Glauber dynamics of a lattice gas on the body-centred cubic lattice

Every site of the body-centred cubic lattice (each site has 8 neighbours) has a particle (●) or none (○). A configuration's weight has a factor 1/3 per bond with both ends occupied and 1/3 per particle. At rate 1 each site is redrawn given the rest. Bound the generator's least nonzero decay rate Δ, for all large periodic systems whose sides are multiples of 6 cells.

All bounds and ranges are rounded outwards (lower limits down, upper ones up). The percentage width comes from the printed bounds.

Dobrushin's bound. A one-site difference between two coupled copies heals at rate 1. It spreads to a neighbour no faster than its influence, the total variation by which it changes that neighbour's law. So Δ ≥ 1 − Σ influence. Throughout, outside neighbours are treated as independent, even if shared or adjacent, which only adds cases. A site's law, as one neighbour (the partner) changes, with one row for each value of its odds:
other neighbours | odds ●:○ without the partner | P(●) if the partner is ●, ○ | influence (decimals rounded up)
●●●●●●● | 1:6561 | 1/19684, 1/6562 | 0.00011
●●●●●●○ | 1:2187 | 1/6562, 1/2188 | 0.00031
●●●●●○○ | 1:729 | 1/2188, 1/730 | 0.00092
●●●●○○○ | 1:243 | 1/730, 1/244 | 243/89060
●●●○○○○ | 1:81 | 1/244, 1/82 | 81/10004
●●○○○○○ | 1:27 | 1/82, 1/28 | 27/1148
●○○○○○○ | 1:9 | 1/28, 1/10 | 9/140
○○○○○○○ | 1:3 | 1/10, 1/4 | 3/20
Here 1 − (8·0.15) is −1/5, so it fails.

Pairs. Minus the generator is a sum H of projectors hₓ = 1 − (conditional average over site x), which commute unless adjacent, so H² ≥ H + Σ{h,h′} over bonds. Also {h,h′} ≥ −c(h + h′), with c the two sites' maximal correlation given the rest. The largest distinct values:
their odds without each other | joint weights | c²
1:3, 1:3 | [[1,9], [9,27]] | 54²/(10·36·10·36) = 9/400
So the largest c equals the largest influence, and this gains nothing on Dobrushin.

The coefficient of h may depend on the other sites, which h leaves alone. An exact check shows {h,h′} + ah + a′h′ ≥ 0 with these a, listed by the site's odds without its partner, for partner ●, ○:
1:6561 → −0.086, 5.654; 1:2187 → −0.777, 2.342; 1:729 → −0.704, 0.13; 1:243 → 0.089, 0.003; 1:81 → 0.21, 0.008; 1:27 → 0.271, 0.021; 1:9 → 0.363, 0.053; 1:3 → 0.481, 0.106
Over its bonds, a site's a add up, for example, to −8·0.086 = −0.688 amid ●●●●●●●●; 5.654 − 7·0.777 = 0.215 amid ●●●●●●●○; 2·2.342 − 6·0.704 = 0.46 amid ●●●●●●○○; 5·0.008 + 3·0.271 = 0.853 amid ●●●○○○○○; 6·0.021 + 2·0.363 = 0.852 amid ●●○○○○○○; 7·0.053 + 0.481 = 0.852 amid ●○○○○○○○; 8·0.106 = 0.848 amid ○○○○○○○○. The largest possible sum is 0.853, so Δ ≥ 0.147.

Clusters. A semidefinite program shares the products in H² among the bonds and the connected sets of k sites, so that each set's Σb{h,h′} + Σah is ≥ 0 for every boundary. Then Δ ≥ 1 − Σa, summed over the sets that contain a site.
k | shapes | boundary cases | Δ ≥ (each a constant) | Δ ≥ (each a depends on the neighbours) | unknowns in the latter | seconds
2 | 1 | 36 | fails (≈ −0.20) | 0.152 | 16 | 0.07
3 | 1 | 288 | fails (≈ −0.12) | 0.180 | 55 | 0.8
4 | 3 | 2758 | fails (≈ −0.043) | 0.196 | 129 | 35
Without the positive products of non-neighbours, k = 4 gives 0.170.

Upper bound. Δ ≤ ⟨H²⟩/⟨H⟩ for any test function. Take Σεₓuₓ, with u = 1, 0 on ●, ○ and ε alternating in sign. With dₓ = hₓuₓ, the ratio is 1 + 2Σ_bonds Re(ε*ε′)⟨dd′⟩/Σ_sites |ε|²⟨d²⟩. Each average lies between its extremes over all boundary conditions of a surrounding patch:
patch | ⟨d²⟩ | ⟨dd′⟩ | Δ ≤
16 sites (0.1 s) | 0.061 to 0.186 | 0.0045 to 0.0247 | 0.807
20 sites (1 s) | 0.061 to 0.181 | 0.0046 to 0.0243 | 0.797
Per cell, the last is 1 + (−8·0.0046)/(0.181). So 0.196 ≤ Δ ≤ 0.797, a width of 75% of the upper bound.